Cutting the dianion of 2-phenylnaphthalene into fragments: lower bounds in the Hubbard model

The neutral parent is C₁₆H₁₂, with the SMILES c1ccc(-c2ccc3ccccc3c2)cc1. Its 16 carbons, numbered in that order, have one π orbital each, and the 18 bonds are 1–2–…–14, 15–16, 1–16, 4–15, 5–14 and 8–13. The Hamiltonian is H = −Σ tᵢⱼhᵢⱼ + U Σ nᵢ↑nᵢ↓, where hᵢⱼ = Σσ (c†ᵢσ cⱼσ + h.c.) hops along a bond. The hopping tᵢⱼ is 0.9 on 4–5, and 1 on the other bonds, with U = 4.

We bound E₀, the lowest energy of this finite lattice model with 18 π electrons, using interacting pieces of at most six atoms.

Bounds are rounded outwards (lower ones down, upper ones up). Gaps and percentages come from the printed numbers.

From above, the best determinant found, which breaks spin symmetry with |n↑ − n↓| up to 0.75, gives −1.800 and a matrix-product state of bond dimension 200 gives E₀ ≤ −4.232, with a hopping energy of −17.4. For a lower bound, put xᵢ = nᵢ − 1 and qᵢ = xᵢ²/2. Since Σxᵢ = 2, the on-site terms equal 4Σqᵢ + 4, and any multiple μ(Σxᵢ − 2) can be subtracted. If H is cut into pieces, E₀ is at least the sum of their lowest eigenvalues, each taken over all electron numbers N and spins S (Anderson's bound).

Start with the bonds. Each term is shared equally among those of the 18 pieces that contain it. Here μ = 2.4, which leaves a constant of 8.8. Like pieces share a row.

piece | how many | N, S | energy ≥
−h₁₂ + 2(q₁ + q₂) − 1.2(x₁ + x₂) | 8 | 2, 0 | −1.237
−h₃₄ + 2q₃ + (4/3)q₄ − 1.2x₃ − 0.8x₄ | 8 | 2, 0 | −1.350
−0.9h₄₅ + (4/3)(q₄ + q₅) − 0.8(x₄ + x₅) | 1 | 2, 0 | −1.253
−h₈,₁₃ + (4/3)(q₈ + q₁₃) − 0.8(x₈ + x₁₃) | 1 | 2, 0 | −1.442

So E₀ ≥ 8.8 − 8×1.237 − 8×1.350 − 1.253 − 1.442 = −14.591. The pieces' ground states disagree: ⟨q₃⟩ is 0.138 in {2, 3} but 0.158 in {3, 4} (the symmetry-averaged trial state has 0.134). Moving a little of a term to the piece where it contributes the higher energy raises the sum.

The next table tunes the shares, then adds a free-electron piece that spans the whole graph (its minimum is −Σ|one-electron levels|), and then lets overlapping pieces trade terms Sᵢ·Sⱼ, xᵢxⱼ and longer hops that cancel in the sum. Each entry has its own tuned μ. A linking piece is a bond that those rings miss, with its neighbours if that makes at most six.

pieces | how many | atoms in each | equal | tuned | free piece | trades | gap/hopping energy | seconds
bonds | 18 | 2 | −14.45 | −14.28 | −10.06 | −10.06 | 33% | 3.5
stars (an atom and its neighbours) | 16 | 3–4 | −7.93 | −7.00 | −7.00 | −6.53 | 13% | 7.3
connected triples | 24 | 3 | −9.13 | −8.47 | −7.95 | −7.12 | 17% | 9.8
hexagons with linking pieces | 4 | 6 | −5.94 | −5.50 | −5.49 | −5.27 | 6.0% | 28
connected sets of four | 36 | 4 | −8.56 | −6.45 | −6.45 | −6.15 | 11% | 42
bonds with all their neighbours | 18 | 4–6 | −7.64 | −6.15 | −6.15 | −5.79 | 9.0% | 50

For the hexagons with linking pieces, the three steps remove 26%, 1% and 13% of the equal shares' gap.

Here is a whole certificate on the hexagons with linking pieces, with the shares from the column “tuned” rounded. Here μ = 1.3, which leaves a constant of 6.6. A piece's slack is its mean in the trial state less its bound.

piece | copies | N, S | energy ≥ | slack
−(h₁₂ + h₁,₁₆ + h₂₃ + h₁₅,₁₆) − 0.7(h₃₄ + h₄,₁₅) + 4(q₁ + q₂ + q₁₆) + 3.7(q₃ + q₁₅) + 1.5q₄ − 1.3(x₁ + x₂ + x₁₆) − 1.2(x₃ + x₁₅) − 0.5x₄ | 1 | 6, 0 | −3.445 | 0.077
−0.3(h₃₄ + h₄,₁₅ + h₅,₁₄) − 0.9h₄₅ − 0.4h₅₆ + 0.3(q₃ + q₁₄ + q₁₅) + 2.5q₄ + 2.6q₅ + 0.5q₆ − 0.1(x₃ + x₆ + x₁₄ + x₁₅) − 0.8(x₄ + x₅) | 1 | 8, 0 | −1.505 | 0.295
−0.6h₅₆ − 0.7h₅,₁₄ − (h₆₇ + h₇₈ + h₁₃,₁₄) − 0.5h₈,₁₃ + 1.4q₅ + 3.5q₆ + 4q₇ + 2(q₈ + q₁₃) + 3.7q₁₄ − 0.5x₅ − 1.2(x₆ + x₁₄) − 1.3x₇ − 0.6x₈ − 0.7x₁₃ | 1 | 7, 1/2 | −3.456 | 0.552
−(h₈₉ + h₉,₁₀ + h₁₀,₁₁ + h₁₁,₁₂ + h₁₂,₁₃) − 0.5h₈,₁₃ + 2(q₈ + q₁₃) + 4(q₉ + q₁₀ + q₁₁ + q₁₂) − 0.7x₈ − 1.3(x₉ + x₁₀ + x₁₁ + x₁₂) − 0.6x₁₃ | 1 | 6, 0 | −3.741 | 0.390

So E₀ ≥ 6.6 − 3.445 − 1.505 − 3.456 − 3.741 = −5.547. The slacks add up to 1.314, which is this certificate's gap up to rounding, and 42% of that lies in the piece on {5, 6, 7, 8, 13, 14}. The best entry in the table of all the cuts gives −5.27 ≤ E₀ ≤ −4.232.